Two strictly correlated electrons in a nanocrystal of 11 cubes

In continuous space, the density ρ is constant on unit cubes, listed with their lowest corners: A (1,0,0) 0.1, B (1,1,0) 0.25, C (1,2,0) 0.15, D (1,0,1) 0.15, E (0,1,1) 0.15, F (1,1,1) 0.4, G (2,1,1) 0.25, H (3,1,1) 0.05, J (1,2,1) 0.25, K (1,1,2) 0.15, L (1,2,2) 0.1. Pairs at distance d repel with w = 1/d. V is the least mean repulsion of any plan, a joint distribution of the 2 positions with density ρ.

Bounds on V are rounded outwards (lower ones down, upper ones up). Gaps come from the printed numbers.

With ∫rρ = (3.2, 3.25, 2.75) and ∫r²ρ = 16.70, the mean d² of a pair is at most about 2(16.70 − 28.37/2) = 5.03, which would need a fixed centre of mass. As w is falling and convex in d², V ≥ 0.445.

A plan on cell centres becomes a continuous one, with the same distances, when all particles slide together across their cells. This one gives V ≤ 0.604:
probability | cells | d² | repulsion, rounded
0.1 | AF | 2 | 0.707
0.05 | BG | 2 | 0.707
0.05 | BJ | 2 | 0.707
0.15 | BK | 4 | 0.500
0.15 | CF | 2 | 0.707
0.15 | DJ | 4 | 0.500
0.15 | EG | 4 | 0.500
0.05 | FH | 4 | 0.500
0.1 | FL | 2 | 0.707
0.05 | GJ | 2 | 0.707

For a lower bound, take any plan and round each coordinate up or down at random, independently and without bias, to a mesh of spacing h. That adds a variance of h²/6 on average, so if w″ ≤ κ the repulsion rises by at most κh²/6 for each pair and axis, or κh²/2 in all. Lowering 1/d to (3c² − d²)/(2c³) for d < c makes κ = 2/c³. Whatever the plan, each cell's weight goes equally to its corners, giving node occupations m. So for any potential u on the nodes, the rounded plan costs at least the mesh bound, Σmu + min(repulsion − Σu), minimized over all their configurations. For h = 1 and c = 2.2, with an optimal u rounded:
y = 0, z = 0, x = 1, 2: m = 0.0125, 0.0125; u = 0.051, 0.071
y = 1, z = 0, x = 1, 2: m = 0.04375, 0.04375; u = 0.125, 0.146
y = 2, z = 0, x = 1, 2: m = 0.05, 0.05; u = 0.164, 0.185
y = 3, z = 0, x = 1, 2: m = 0.01875, 0.01875; u = 0.09, 0.11
y = 0, z = 1, x = 1, 2: m = 0.03125, 0.03125; u = 0.125, 0.144
y = 1, z = 1, x = 0, 1, 2, 3, 4: m = 0.01875, 0.13125, 0.14375, 0.0375, 0.00625; u = 0.125, 0.258, 0.278, 0.146, 0.015
y = 2, z = 1, x = 0, 1, 2, 3, 4: m = 0.01875, 0.15, 0.1625, 0.0375, 0.00625; u = 0.144, 0.297, 0.317, 0.185, 0.032
y = 3, z = 1, x = 1, 2: m = 0.05, 0.05; u = 0.164, 0.185
y = 0, z = 2, x = 1, 2: m = 0.01875, 0.01875; u = 0.087, 0.107
y = 1, z = 2, x = 0, 1, 2, 3, 4: m = 0.01875, 0.10625, 0.11875, 0.0375, 0.00625; u = 0.087, 0.219, 0.239, 0.107, 0
y = 2, z = 2, x = 0, 1, 2, 3, 4: m = 0.01875, 0.13125, 0.14375, 0.0375, 0.00625; u = 0.125, 0.258, 0.278, 0.146, 0.015
y = 3, z = 2, x = 1, 2: m = 0.04375, 0.04375; u = 0.125, 0.146
y = 1, z = 3, x = 1, 2: m = 0.01875, 0.01875; u = 0.087, 0.107
y = 2, z = 3, x = 1, 2: m = 0.03125, 0.03125; u = 0.125, 0.144
y = 3, z = 3, x = 1, 2: m = 0.0125, 0.0125; u = 0.051, 0.071
Rounded down, Σmu is 0.4161 and the minimum is 0.0042, with particles at (2, 2, 0) and (1, 2, 2).

Finer meshes, with upper bounds from sliding plans across cells of side h (the best of which stands for V in gap/V), give
h | nodes | c | mesh bound | κh²/2, rounded up | V ≥ | V ≤ | gap/V | time
1 | 42 | 2.2 | 0.420 | 0.094 | 0.326 | 0.604 | 57% | 0.01 s
1/2 | 189 | 2.1 | 0.460 | 0.027 | 0.433 | 0.509 | 16% | 0.05 s
1/3 | 508 | 2 | 0.471 | 0.014 | 0.457 | 0.495 | 7.8% | 0.3 s
1/4 | 1065 | 2 | 0.4742 | 0.0079 | 0.4663 | 0.4902 | 4.9% | 2 s

Averages over the finest plan (uncertified):
one electron in | its partner's position | distance
A, around (1.5, 0.5, 0.5) | (1.6, 2.1, 1.7) | 2.1
B, around (1.5, 1.5, 0.5) | (1.6, 1.8, 2.3) | 2.0
C, around (1.5, 2.5, 0.5) | (1.6, 1.2, 1.8) | 2.0
D, around (1.5, 0.5, 1.5) | (1.6, 2.4, 1.3) | 2.1
E, around (0.5, 1.5, 1.5) | (2.4, 1.6, 1.4) | 2.0
F, around (1.5, 1.5, 1.5) | (1.8, 1.9, 1.1) | 2.0
G, around (2.5, 1.5, 1.5) | (0.8, 1.7, 1.3) | 2.0
H, around (3.5, 1.5, 1.5) | (1.3, 1.6, 1.4) | 2.3
J, around (1.5, 2.5, 1.5) | (1.6, 0.7, 1.2) | 2.0
K, around (1.5, 1.5, 2.5) | (1.6, 1.7, 0.6) | 2.1
L, around (1.5, 2.5, 2.5) | (1.6, 1.3, 0.9) | 2.1